Certified bond orders and spin correlations of a C₁₂H₁₂ hydrocarbon with one hexagon in the Pariser–Parr–Pople model

The molecule is C₁₂H₁₂, with the SMILES C=CC(=C)C=C1C=CC(=C)C=C1. Its 12 carbons, numbered in that order, have one π orbital each, and the 12 bonds are 1–2–3–4, 5–6–7–8–9–10, 11–12, 3–5, 6–12 and 9–11. The Hamiltonian is H = −Σ tᵢⱼhᵢⱼ + U Σ nᵢ↑nᵢ↓ + Σ Vᵢⱼ(nᵢ − 1)(nⱼ − 1), where hᵢⱼ = Σσ (c†ᵢσ cⱼσ + h.c.) hops along a bond. The hopping tᵢⱼ is 2.2 eV on 2–3, 3–5, 6–7, 6–12, 8–9 and 9–11, and 2.6 eV on the other bonds, with U = 11.26 eV. The geometry is idealized as flat, with bonds of 1.4 Å, regular rings, radial bonds from the rings and 120° angles in the chains; 1–2–3–5, 2–3–5–6 and 3–5–6–12 are trans. The last sum has each pair of atoms once. At r Å apart, Vᵢⱼ is Ohno's form U/√(1 + (Ur/14.4)²) rounded to 0.01 eV, which at the shortest distances gives 7.59 eV at 1.40 Å, 5.25 eV at 2.425 Å and 4.68 eV at 2.80 Å.

Consider the lowest state of this finite lattice model with 12 π electrons and total spin S = Sᶻ = 0, or the equal mixture if there are several. We bound its expectation values of 11 local operators X, such as h₁₂, n₁₀↑n₁₀↓ and S₁·S₂. A bond's order is ⟨hᵢⱼ⟩/2.

Bounds are rounded outwards (lower ones down, upper ones up, after a tiny safety margin that can shift even round values). Ratios and percentages come from the printed numbers.

The Hückel levels are ±5.269, ±4.444, ±3.304, ±2.600, ±1.945 and ±0.789 eV, so 12 free electrons close a shell below a gap of 1.578 eV. Atom by atom, the frontier orbitals are (0.12, 0.04, −0.13, −0.44, 0.44, 0.25, −0.21, −0.27, 0.15, 0.51, −0.27, −0.21) at −0.789 eV and (0.12, −0.04, −0.13, 0.44, −0.44, 0.25, 0.21, −0.27, −0.15, 0.51, −0.27, 0.21) at 0.789 eV. A Lanczos vector of spin 0 over 853,776 determinants shows that the lowest singlet has ⟨H⟩ ≤ −26.4120 eV, against −24.5361 eV for the best determinant found, a correlation energy of 1.8759 eV. So that singlet's ⟨X⟩ lies between the least and greatest values over all moments that obey its ceiling on ⟨H⟩, make ⟨A†B⟩ a positive semidefinite matrix, and have ⟨A†Z⟩ = 0 for Z = Σnᵢ − 12 and the total Sᶻ and S⁺. They are also invariant under spin rotations and particle–hole conjugation. A and B run over 1, cᵢσ, nᵢ, nᵢ↑nᵢ↓, cᵢ↑cᵢ↓ and the spins Sᵢ and the families below, together with adjoints, spin-rotated images and i ↔ j.

level | added | moments | ⟨H⟩ ≥ | room under the ceiling | room/correlation energy | seconds for all X
1 | nᵢ↓cᵢ↑ on the 12 atoms | 408 | −30.6981 | 4.2861 | 228% | 2.6
2 | c†ᵢσ cⱼσ′ and cᵢσ cⱼσ′ on the 12 bonds | 879 | −27.7970 | 1.3850 | 74% | 14
3 | Sᶻᵢcⱼ↑ + S⁻ᵢcⱼ↓ on the 12 bonds; nᵢcⱼ↑ on the 12 bonds | 1767 | −27.0406 | 0.6286 | 34% | 59
4 | stationarity conditions, ⟨[H, A†B]⟩ = 0, true of any eigenstate, for A and B of the form cᵢ↑ or nᵢ↓cᵢ↑ | 1899 | −27.0406 | 0.6286 | 34% | 78

Each end of each interval on ⟨X⟩ has its own verified certificate.

X | free electrons | level 1 | level 2 | level 3 | level 4 | trial state
h₁₂ | 1.864 | [−0.33, 2.01] | [0.79, 2.01] | [1.214, 1.991] | [1.214, 1.991] | 1.794
h₂₃ | 0.714 | [−0.96, 1.92] | [−0.24, 1.54] | [0.035, 1.233] | [0.035, 1.233] | 0.601
h₃₄ | 1.655 | [−0.59, 2.01] | [0.51, 1.99] | [0.910, 1.926] | [0.910, 1.926] | 1.655
h₃₅ | 0.841 | [−0.98, 1.98] | [−0.14, 1.70] | [0.140, 1.440] | [0.140, 1.440] | 0.700
h₅₆ | 1.482 | [−0.74, 2.01] | [0.40, 1.91] | [0.753, 1.817] | [0.753, 1.817] | 1.489
h₁₂ − h₂₃ | 1.150 | [−1.80, 2.70] | [−0.50, 2.17] | [0.125, 1.896] | [0.125, 1.896] | 1.193
n₆↑n₆↓ | 0.250 | [0.00, 0.49] | [0.05, 0.40] | [0.101, 0.331] | [0.101, 0.331] | 0.200
n₁₀↑n₁₀↓ | 0.250 | [−0.01, 0.50] | [0.01, 0.35] | [0.040, 0.275] | [0.040, 0.275] | 0.151
S₁·S₂ | −0.326 | [−0.75, 0.75] | [−0.68, −0.09] | [−0.615, −0.237] | [−0.615, −0.237] | −0.451
S₂·S₃ | −0.048 | [−0.71, 0.71] | [−0.45, 0.25] | [−0.286, 0.095] | [−0.286, 0.095] | −0.056
S₄·S₅ | 0.000 | [−0.74, 0.74] | [−0.44, 0.51] | [−0.313, 0.409] | [−0.313, 0.409] | 0.047

Level 3 proves that bond 1–2 has a higher order than 2–3. No level proves that the interaction lowers ⟨n₁₀↑n₁₀↓⟩, that the interaction lowers ⟨S₁·S₂⟩, that the spins on atoms 4 and 5 are ferromagnetically correlated or that the interaction lowers ⟨n₆↑n₆↓⟩, as in the trial state. Subtracting level 4's intervals of h₁₂ and h₂₃ would give [−0.019, 1.956], 1.12 times as wide as bounding the difference itself. Stationarity narrows no interval at these digits.

A worse trial state raises the ceiling. At level 3 the interval for h₂₃ then grows like this:

ceiling raised by | room | interval | width/√room
0 | 0.6286 | [0.035, 1.233] | 1.5
0.6 | 1.2286 | [−0.206, 1.450] | 1.5
2 | 2.6286 | [−0.597, 1.749] | 1.4
9 | 9.6286 | [−1.682, 2.001] | 1.2

From the first row to the third, the width goes as the room to the power 0.47, near the ½ expected if the least energy at fixed ⟨X⟩ is quadratic in ⟨X⟩.